Exactly solvable pieces for the spin-5/2 Heisenberg model on a 1/4-depleted square lattice, J = (2/3, 1/2, 1, 1/4)

Spins 5/2 sit on an infinite square lattice with 1/4 of its sites removed. Its 2D cell has six sites (A1 to A4, B1, B2), and A3(0,−1) is A3 shifted by (0,−1) cells. Each cell's nine bonds form four symmetry classes:
class 1, J₁ = 2/3: A1–A3(0,−1), A2–A4(−1,0) (making dimers)
class 2, J₂ = 1/2: A1–A2, A3–A4 (making dimers)
class 3, J₃ = 1: B1–B2 (making dimers)
class 4, J₄ = 1/4: A1–B2, A2–B1, A3–B1, A4–B2 (making three-site paths)
H = Σ J Sᵢ·Sⱼ counts each bond once, with ħ = 1. Bound the ground-state energy per site, e.

Decimal bounds are rounded outwards (lower ones down, upper ones up). Gaps and percentages come from the printed numbers.

Let cₖ be the mean of ⟨S·S⟩ over class k. The classes have 1/3, 1/3, 1/6 and 2/3 bonds per site, so e = (2/9)c₁ + (1/6)c₂ + (1/6)c₃ + (1/6)c₄. An operator inequality on a small piece, averaged over its symmetry copies, constrains c₁, c₂, c₃ and c₄ in any state. Minimizing e under such constraints gives a lower bound. A piece's sites are numbered as listed, and a sum of spins shares its letter with its quantum number.

Single bonds allow −35/4 ≤ c₁, c₂, c₃, c₄ ≤ 25/4, so e ≥ −455/72, with the optimum c = (−35/4, −35/4, −35/4, −35/4).

Stars.
(a) On the two-arm star {A1, A2, A3(0,−1)}, K = S₂+S₃ and T = S₁+K give S₁·K = (1/2)T(T+1) − (1/2)K(K+1) − 35/8, with minimum −15 at (K, T) = (5, 5/2) (next −25/2 at (4, 3/2), then −23/2 at (5, 7/2)). Its bonds 1–3 (class 1) and 1–2 (class 2) give c₁ + c₂ ≥ −15, which the last optimum's −35/2 violates.
(b) The two-arm star {A1, B2, A3(0,−1)} has the levels of (a). Its bonds 1–3 (class 1) and 1–2 (class 4) give c₁ + c₄ ≥ −15, which the last optimum's −35/2 violates.
(c) The two-arm star {B1, A2, B2} has the levels of (a). Its bonds 1–3 (class 3) and 1–2 (class 4) give c₃ + c₄ ≥ −15, which the last optimum's −35/2 violates.
By c₃ ≥ −35/4, (a), (b) and (c), e = (1/18)c₃ + (1/6)(c₁ + c₂) + (1/18)(c₁ + c₄) + (1/9)(c₃ + c₄) ≥ −35/72 − 5/2 − 5/6 − 5/3 = −395/72, now at c = (−35/4, −25/4, −35/4, −25/4).

Complete multipartite pieces.
(d) On the square {A1, B1, A2, B2} (opposite corners first), K = S₁+S₂, L = S₃+S₄ and T = K+L give K·L = (1/2)T(T+1) − (1/2)L(L+1) − (1/2)K(K+1), with minimum −30 at (K, L, T) = (5, 5, 0) (next −29 at (5, 5, 1)). Its bonds 1–3 (class 2), 2–4 (class 3) and 1–4, 2–3 (class 4) give c₂ + c₃ + 2c₄ ≥ −30, which the last optimum's −55/2 satisfies.
They gain nothing, as c = (−35/4, −25/4, −35/4, −25/4) still satisfies the one inequality kept for these pieces.

Trial states give upper bounds.
Put A2, A3 and B2 down and A1, A4 and B1 up in every cell. Then 2 of 2, 2 of 2, 1 of 1 and 4 of 4 bonds are antiparallel, so c = (−25/4, −25/4, −25/4, −25/4) and e ≤ −325/72 < −4.5138.
On each antiparallel bond of class 1, 2 or 3, with i up and j down, now apply exp(−2iθ SˣᵢSʸⱼ), and write s = sin θ, u = cos θ. These gates commute, and a partner of spin S shortens a site's mean spin by u^(2S). Summing 2S over a site's partners gives m = 10 (A1, A2, A3, A4) and 5 (B1, B2). With g = uᵐ⁻¹, a gated bond's ⟨S·S⟩ is multiplied by gᵢgⱼ + s(gᵢ + gⱼ), and any other's by u^(2S) for each partner that its ends don't share:
  c₁ = −(25/4)u¹⁸ − (25/2)su⁹
  c₂ = −(25/4)u¹⁸ − (25/2)su⁹
  c₃ = −(25/4)u⁸ − (25/2)su⁴
  c₄ = −(25/4)u¹⁵
At s = 0.1, c ≈ (−6.9042, −6.9042, −7.2289, −5.7962) and e ≤ −4.8558.
Or isolate the bonds {A1, A3(0,−1)} and {A2, A4(−1,0)} and the bond {B1, B2}, repeated in every cell. Rotation-averaged ground states make all other bonds vanish. So e ≤ (−2 × 35/6 − 35/4)/6 = −245/72 < −3.4027.

Each row keeps the pieces above it, except in the last column. Gaps run from the exact fractions above to the −4.8558 of the gated state, relative to its magnitude.
pieces added | inequalities kept for these pieces (the strongest for each left side) | e ≥ | gap | e ≥ from these and single bonds
single bonds | 8 | −6.3195 | 30% | −6.3195
stars | 7 | −5.4862 | 13% | −5.4862
complete multipartite pieces | 1 | −5.4862 | 13% | −5.9028
The last column also rests on:
  for complete multipartite pieces, e = (2/9)c₁ + (1/12)c₂ + (1/12)c₃ + (1/12)(c₂ + c₃ + 2c₄) ≥ −35/18 − 35/48 − 35/48 − 5/2 = −425/72
Of the inequalities kept in all rows together, four aren't printed above, as no bound in the table needs them.

So −5.4862 ≤ e ≤ −4.8558. The gated state leaves slack 1.5211 in c₃ ≥ −35/4, 1.1916 in (a), 2.2996 in (b) and 1.9749 in (c). Multiplied by 1/18, 1/6, 1/18 and 1/9, that is 13%, 32%, 20% and 35% of the gap of 0.6304. With e ≤ −4.8558, the inequalities above force c₁ ≤ −4.038; c₂ ≤ −2.468; c₃ ≤ −3.301; c₄ ≤ −2.468.

Varying J₁ alone needs no new inequality. The bound is then a broken line:
J₁ | optimal c | e ≥
0 to 1/2 | (−25/4, −35/4, −35/4, −25/4) | −95/24 − (25/12)J₁
1/2 to 2 | (−35/4, −25/4, −35/4, −25/4) | −85/24 − (35/12)J₁